Choosing moments to bound the energy of a C₂₂H₁₆ hydrocarbon with four hexagons in the Hubbard model

The molecule is C₂₂H₁₆, with the SMILES C=C1C=CC2=CC(=CC3=CC=CC=C3)C3=CC=CC=C3C2=C1. Its 22 carbons, numbered in that order, have one π orbital each, and the 25 bonds are 1–2–…–14, 15–16–…–22, 2–22, 5–21, 7–15, 9–14 and 15–20. The Hamiltonian is H = −t Σ hᵢⱼ + U Σ nᵢ↑nᵢ↓, where hᵢⱼ = Σσ (c†ᵢσ cⱼσ + h.c.) hops along a bond. Here t = 1 and U = 6, so energies are in units of t.

E₀ is the lowest energy of this finite lattice model with 22 π electrons. Which of eight families of constraints raise a lower bound on it most cheaply?

Bounds are rounded outwards (lower ones down, upper ones up). Unless stated otherwise, gaps and percentages come from the printed numbers.

The Hückel levels are ±2.492, ±2.149, ±2.008, ±1.702, ±1.448, ±1.270, ±1.154, ±1, ±0.786, ±0.743 and ±0.176, so 22 free electrons close a shell below a gap of 0.352, at a total of −29.86. With the interaction, the best determinant found, which breaks spin symmetry with |n↑ − n↓| up to 0.95, gives E₀ ≤ −8.027, and a matrix-product state of bond dimension 200 gives E₀ ≤ −10.170. Their difference, 2.143, serves as the correlation energy.

A ground state makes the matrix ⟨A†B⟩ positive semidefinite for A, B in any list of operators, and has ⟨A†(Σnᵢ − 22)⟩ = 0, so the least ⟨H⟩ under these conditions is a lower bound. The first list has 1, cᵢσ, nᵢ, nᵢ↑nᵢ↓, cᵢ↑cᵢ↓, the spins Sᵢ and their adjoints. Averaging over spin rotations, particle–hole conjugation and the symmetry (10↔14, 11↔13) leaves 893 unknown moments, and the bound is −29.858, which up to rounding is no better than dropping the interaction. No state has the optimal moments found. They make atom 2 empty, single and double with probabilities p₀ = 0.000, p₁ = 1.000 and p₂ = 0.000, for which Cauchy–Schwarz limits √(⟨h₁₂⟩² + ⟨h₂₃⟩² + ⟨h₂,₂₂⟩²) to √(8p₁)(√p₀ + √p₂) = 0.00, yet they have √(1.441² + 0.922² + 0.983²) = 1.97.

At atom 2 the equations of motion are
  [c₂↑, H] = −c₁↑ − c₃↑ − c₂₂↑ + 6n₂↓c₂↑,
  [n₂↓c₂↑, H] = 6n₂↓c₂↑ − (n₂↓c₁↑ − S⁻₂c₁↓ + c†₁↓c₂↑c₂↓) − (n₂↓c₃↑ − S⁻₂c₃↓ + c†₃↓c₂↑c₂↓) − (n₂↓c₂₂↑ − S⁻₂c₂₂↓ + c†₂₂↓c₂↑c₂↓).
They suggest some of these eight candidates, each taken together with adjoints, spin-rotated images and i ↔ j:
- Hubbard operators: nᵢ↓cᵢ↑ on the 22 atoms
- bond hops: c†ᵢσ cⱼσ′ on the 25 bonds
- spin-dressed electrons: Sᶻᵢcⱼ↑ + S⁻ᵢcⱼ↓ on the 25 bonds
- charge-dressed electrons: nᵢcⱼ↑ on the 25 bonds
- pair-dressed holes: c†ⱼ↓cᵢ↑cᵢ↓ on the 25 bonds
- assisted hops: Σσ (nᵢ,−σ − ½)c†ᵢσ cⱼσ on the 25 bonds
- three-site density matrices: ρ ⪰ 0 on the 35 connected triples
- stationarity conditions: ⟨[H, A†B]⟩ = 0, true of any eigenstate, for A and B of the form cᵢ↑ or nᵢ↓cᵢ↑

Each round tries every candidate left. The table gives the share of the remaining gap that it closes, and in brackets the moments that it adds. Of those that close at least 2% and a third of the round's largest share, the best per added moment is kept. A row ends when its family is kept, and too large means over 3500 moments. We stop after three rounds. Figures for sets whose bounds aren't printed use unrounded values.

candidate | round 1 | round 2 | round 3
Hubbard operators | 86% (283)
bond hops | 81% (1318) | 0.1% (1318) | too large
spin-dressed electrons | 0% (865) | 50% (1245)
charge-dressed electrons | 69% (865) | 19% (1245) | too large
pair-dressed holes | 52% (813) | 5% (1215) | too large
assisted hops | too large | too large | too large
three-site density matrices | 78% (1148) | 21% (1064) | 30% (908)
stationarity conditions | 0% (382) | 0% (280) | 0.3% (280)

round | added | moments | largest block | seconds for the kept set | E₀ ≥ | gap/correlation energy
1 | Hubbard operators | 1176 | 40 | 1.0 | −12.856 | 125%
2 | spin-dressed electrons | 2421 | 84 | 6.6 | −11.520 | 63%
3 | three-site density matrices | 3329 | 84 | 22 | −11.117 | 44%

The spin-dressed electrons work together with the Hubbard operators: they raise the bound by under 0.001 in round 1, but by 1.336 in round 2. Once the Hubbard operators are in, the gain from bond hops falls from 16.010 to 0.002. Leaving one family out of the final set multiplies its gap by 2.7 (Hubbard operators), 2.3 (spin-dressed electrons) and 1.43 (three-site density matrices).

Here are some uncertified moments of the optima found, beside the symmetry-averaged trial state's. Spin correlations are left out where the energy needn't fix them yet.

moment | round 1 | round 2 | round 3 | trial state
⟨n₁↑n₁↓⟩ | 0.030 | 0.032 | 0.033 | 0.036
⟨n₂↑n₂↓⟩ | 0.082 | 0.079 | 0.080 | 0.076
⟨n₃↑n₃↓⟩ | 0.057 | 0.060 | 0.063 | 0.060
⟨n₄↑n₄↓⟩ | 0.058 | 0.061 | 0.064 | 0.061
⟨n₅↑n₅↓⟩ | 0.077 | 0.078 | 0.081 | 0.077
⟨n₆↑n₆↓⟩ | 0.054 | 0.059 | 0.062 | 0.058
⟨n₇↑n₇↓⟩ | 0.077 | 0.077 | 0.080 | 0.076
⟨h₁₂⟩ | 0.898 | 0.831 | 0.801 | 0.873
⟨h₂₃⟩ | 0.804 | 0.733 | 0.703 | 0.609
⟨h₂,₂₂⟩ | 0.817 | 0.750 | 0.744 | 0.641
⟨h₃₄⟩ | 0.927 | 0.927 | 0.968 | 0.944
⟨h₄₅⟩ | 0.823 | 0.751 | 0.720 | 0.631
⟨h₅₆⟩ | 0.835 | 0.828 | 0.840 | 0.803
⟨h₅,₂₁⟩ | 0.766 | 0.691 | 0.690 | 0.638
⟨S₁·S₂⟩ | – | −0.446 | −0.393 | −0.460
⟨S₂·S₃⟩ | – | −0.358 | −0.269 | −0.227
⟨S₂·S₂₂⟩ | – | −0.366 | −0.292 | −0.251
⟨S₃·S₄⟩ | – | −0.509 | −0.483 | −0.501
⟨S₄·S₅⟩ | – | −0.365 | −0.278 | −0.242
⟨S₅·S₆⟩ | – | −0.430 | −0.374 | −0.384

With the multipliers checked in interval arithmetic, the families kept give −11.117 ≤ E₀ ≤ −10.170.